Barta bounds for the 4dπ level of LiHe⁴⁺ at R = 4

An electron in ℝ³ has H = −½Δ − 3/r_A − 2/r_B in atomic units, with A and B fixed 4 apart. With ξ = (r_A+r_B)/4 and η = (r_B−r_A)/4, 4dπ is ρe^(iφ)f(ξ)g(η), in cylindrical ρ and φ, where f has one node and g has one node. We enclose its energy E without any integral.

Bounds are rounded outwards (lower ones down, upper ones up). Gaps come from the printed bounds.

For E = −(1/8)p², 2r_Ar_B(H−E) acts on fg as the sum of
X = −(ξ²−1)∂² − 4ξ∂ + p²(ξ²−1) − 20ξ and Y = −(1−η²)∂² + 4η∂ + p²(1−η²) − 4η.
X's second eigenvalue α and Y's second β grow with p and cancel at 4dπ, so α + β ≥ 0 at some p proves E ≥ −(1/8)p². Barta's inequality, applied between the nodes, keeps them within the ranges of Xf/f and Yg/g for trial functions with the right numbers of nodes. These ratios have poles unless Xf and Yg vanish at the nodes.

From below, take p = 2.38, t = (ξ−1)/(ξ+1) in [0,1), and f = (ξ+1)^(2.21) e^(−2.38ξ)h(t). Then Xf/f has the term (4.76×4.21 − 20)ξ ≥ 0.0396, and the rest is −14.9396 − 7.0941t − [t(1−t)²h″ + (2 − 7.1t − 4.42t²)h′]/h. Put h = (t−0.251)exp(∫v dt) with v ≈ 0.2151, which makes Xf vanish at 0.251. That makes the rest
−7.4016 − 0.4412t + 0.6129t² − 0.0462t³,
whose turning and end values are −7.4016 at t = 0, −7.4833 at 0.38 and −7.2761 at 1. Adding the ξ term's 0.0396, α ≥ −7.444.
Put g = (η−0.42)exp(∫v dη) with v = ℓ + (η−0.42)(0.84), where ℓ ≈ 1.0199 has the least degree that makes Yg vanish at 0.42. Then Yg/g = 5.6644 − 4η − 5.6644η² − (1−η²)(1.2850 + 1.1207η + 0.7056η²) + 4η(0.6671 + 0.84η) − (−3.1767 − 2.0398η − 1.68η²), the last bracket coming from differentiating the factor (η−0.42). That is
7.5561 − 0.4125η − 0.0450η² + 1.1207η³ + 0.7056η⁴,
whose turning and end values are 7.5085 at η = −1, 7.6603 at −0.41, 7.4636 at 0.32 and 8.9250 at 1. So β ≥ 7.463, α + β ≥ 0.019, and E ≥ −(1/8)(2.38)² ≥ −0.709. Here and below, coefficients are shown rounded, but each step and value uses the exact ones.

From above, take p = 2.34, and f = (ξ+1)^(2.27) e^(−2.34ξ)h(t). Then Xf/f has the term (4.68×4.27 − 20)ξ ≤ −0.0164, and the rest is −15.1636 − 7.4229t − [t(1−t)²h″ + (2 − 6.82t − 4.54t²)h′]/h. Put h = (t−0.258)exp(∫v dt) with v ≈ 0.2174, which makes Xf vanish at 0.258. That makes the rest
−7.8465 − 0.6901t + 0.6467t² − 0.0473t³,
whose turning and end values are −7.8465 at t = 0, −8.0385 at 0.57 and −7.9371 at 1. Adding the ξ term's −0.0164, α ≤ −7.862.
Put g = (η−0.37)exp(∫v dη) with v = ℓ + (η−0.37)(0.74), where ℓ ≈ 0.8574 has the least degree that makes Yg vanish at 0.37. Then Yg/g = 5.4756 − 4η − 5.4756η² − (1−η²)(1.0806 + 0.8637η + 0.5476η²) + 4η(0.5836 + 0.74η) − (−3.1545 − 1.7147η − 1.48η²)
= 7.5495 − 0.8146η − 0.5026η² + 0.8637η³ + 0.5476η⁴,
whose turning and end values are 7.5454 at η = −1, 7.7584 at −0.47, 7.1373 at 0.60 and 7.6435 at 1. So β ≤ 7.759, α + β ≤ −0.103, and E ≤ −(1/8)(2.34)² ≤ −0.684.

At p = 2.38, α's floor −7.444 becomes −10.56 with the node 0.251 at 0.241 and −8.32 with the node 0.251 at 0.261. At p = 2.38, β's floor 7.463 becomes 7.07 with the node 0.42 at 0.37, 6.83 with the node 0.42 at 0.47 and 2.73 without the coefficient 0.84. Without (ξ+1)^(2.21), Xf/f would fall like −10.48ξ and give no bound.

Tuning p, the nodes and the polynomials in the two exponents, of the listed degrees in t and η, gives these bounds on E. It starts from a fit to the finite-difference results below. The slack is how far the floors lie under α and β at the true p.
degrees | lower | upper | gap/(−E) | slack under α, β | time
1, 1 | −0.836 | −0.640 | 28% | 0.02, 3 | 0.1 s
1, 2 | −0.706 | −0.689 | 2.4% | 0.02, 0.2 | 0.1 s
2, 3 | −0.6983 | −0.6952 | 0.44% | 0.003, 0.03 | 0.1 s
2, 4 | −0.69769 | −0.69687 | 0.12% | 0.003, 0.01 | 90 ms
3, 5 | −0.697216 | −0.697155 | 0.0087% | 2×10⁻⁵, 0.001 | 0.1 s
4, 7 | −0.6971778 | −0.6971760 | 0.00026% | 2×10⁻⁶, 2×10⁻⁵ | 0.1 s

Finite differences, uncertified, give E ≈ −0.697177 and α = −β ≈ −7.662, with f vanishing at t ≈ 0.255 and g vanishing at η ≈ 0.393.